Two electrons in an elliptic quantum dot

Two electrons in a trap with frequencies 1 and 1.8 have the relative Hamiltonian H = p² + ¼[x² + 3.24y²] + λ/r on ℝ², in oscillator units, with λ = 20. E₁ ≤ E₂ ≤ … are its singlet levels that are even in x and even in y.

Bounds, including ρ, are rounded outwards (lower ones down, upper ones up). Gaps come from the printed numbers.

At λ = 0, the levels (i + ½) + 1.8(j + ½), with i even and j even, begin with 1.4 at (0, 0), 3.4 at (2, 0), 5 at (0, 2), 5.4 at (4, 0), 7 at (2, 2), 7.4 at (6, 0), 8.6 at (0, 4), 9 at (4, 2), 9.4 at (8, 0), 10.6 at (2, 4), 11 at (6, 2), 11.4 at (10, 0) and 12.2 at (0, 6). The tangent 20/r ≥ 30/3.43 − 10r²/3.43³ takes 0.991237 off each squared trap frequency, leaving modes 0.09361 and 1.49959. So E₁ ≥ 9.542 from 8.74636 + 0.5 × 0.09361 + 0.5 × 1.49959 and E₂ ≥ 9.730 from 8.74636 + 2.5 × 0.09361 + 0.5 × 1.49959.

Trial functions are rᵏ cos lθ exp(−0.325r²), with θ the angle from the x axis and |l| ≤ k ≤ D, where the two lowest powers of l = 0 enter only as 1 + λr to keep ⟨H²⟩ finite. H sends rᵏ to (l² − k²)rᵏ⁻² + λrᵏ⁻¹ + (1.3k + 1.3)rᵏ + (0.3875 − 0.56 cos²θ)rᵏ⁺², and between l = 0, 2 and 4, cos²θ has diagonal 1/2, 1/2, 1/2 and couplings √(1/8) and 1/4.

Levels rise with λ, and if Eₙ₊₁ ≥ ρ, a state with mean η < ρ and variance σ² proves Eₙ ≥ η − σ²/(ρ − η). So start from E₁₃ ≥ 12.2, and raise λ while the Ritz value of E₁₂ (D = 28) stays under that.
λ | Ritz values just below η | η − σ²/(ρ − η) | from here on
1.5 | 9.68, 10.17, 11.22, 11.56 | 12.0654 − (1.3×10⁻⁹)/(12.2 − 12.0654) | E₁₂ ≥ 12.065
2.5 | 9.85, 10.14, 10.71, 11.60 | 11.9217 − (7.7×10⁻¹¹)/(12.065 − 11.9217) | E₁₁ ≥ 11.921
3 | 9.02, 10.03, 10.36, 10.97 | 11.77404 − (6.46×10⁻¹¹)/(11.921 − 11.77404) | E₁₀ ≥ 11.774
4.5 | 8.92, 9.78, 10.57, 10.99 | 11.6950 − (1.2×10⁻¹⁰)/(11.774 − 11.6950) | E₉ ≥ 11.694
6 | 8.88, 9.49, 10.49, 11.08 | 11.5967 − (5.7×10⁻¹¹)/(11.694 − 11.5967) | E₈ ≥ 11.596
7 | 8.49, 9.31, 9.87, 10.94 | 11.4218 − (5.8×10⁻¹²)/(11.596 − 11.4218) | E₇ ≥ 11.421
8 | 7.93, 8.92, 9.71, 10.23 | 11.3633 − (2.0×10⁻¹¹)/(11.421 − 11.3633) | E₆ ≥ 11.363
11 | 7.50, 9.13, 10.16, 10.84 | 11.31201 − (4.62×10⁻¹²)/(11.363 − 11.31201) | E₅ ≥ 11.312
12 | 7.85, 9.49, 10.55 | 11.1943 − (2.5×10⁻¹²)/(11.312 − 11.1943) | E₄ ≥ 11.194
13.5 | 8.36, 10.01 | 11.1196 − (4.2×10⁻¹³)/(11.194 − 11.1196) | E₃ ≥ 11.119
16.5 | 9.33 | 10.9976 − (4.4×10⁻¹³)/(11.119 − 10.9976) | E₂ ≥ 10.997

At λ = 20, take ρ = 10.997. The same inequality, Temple's, now bounds E₁ from the unrounded η and σ². E₁'s gap is relative to its Coulomb shift 8.99.
D | functions | E₁ | σ² for E₁ | gap | time
4 | 8 | [−5.69, 10.85] | 2.5 | 184% | 8 ms
6 | 15 | [9.51, 10.46] | 0.51 | 11% | 9 ms
8 | 24 | [10.27, 10.40] | 0.070 | 1.4% | 10 ms
12 | 48 | [10.38584, 10.38661] | 0.00046 | 0.0086% | 30 ms
16 | 80 | [10.3865700, 10.3865727] | 1.6×10⁻⁶ | 3.0×10⁻⁵% | 40 ms
24 | 168 | [10.386572593, 10.386572594] | 7.3×10⁻¹² | 1.1×10⁻⁸% | 0.10 s
Neither 3.4 nor 9.730 could have served as Temple's ρ for E₁. E₁'s trial state has weights 0.3957, 0.4674, 0.1180, 0.0171, 0.0017, 0.0001 in l = 0, 2, 4, 6, 8, 10, and under 0.0001 in each other l.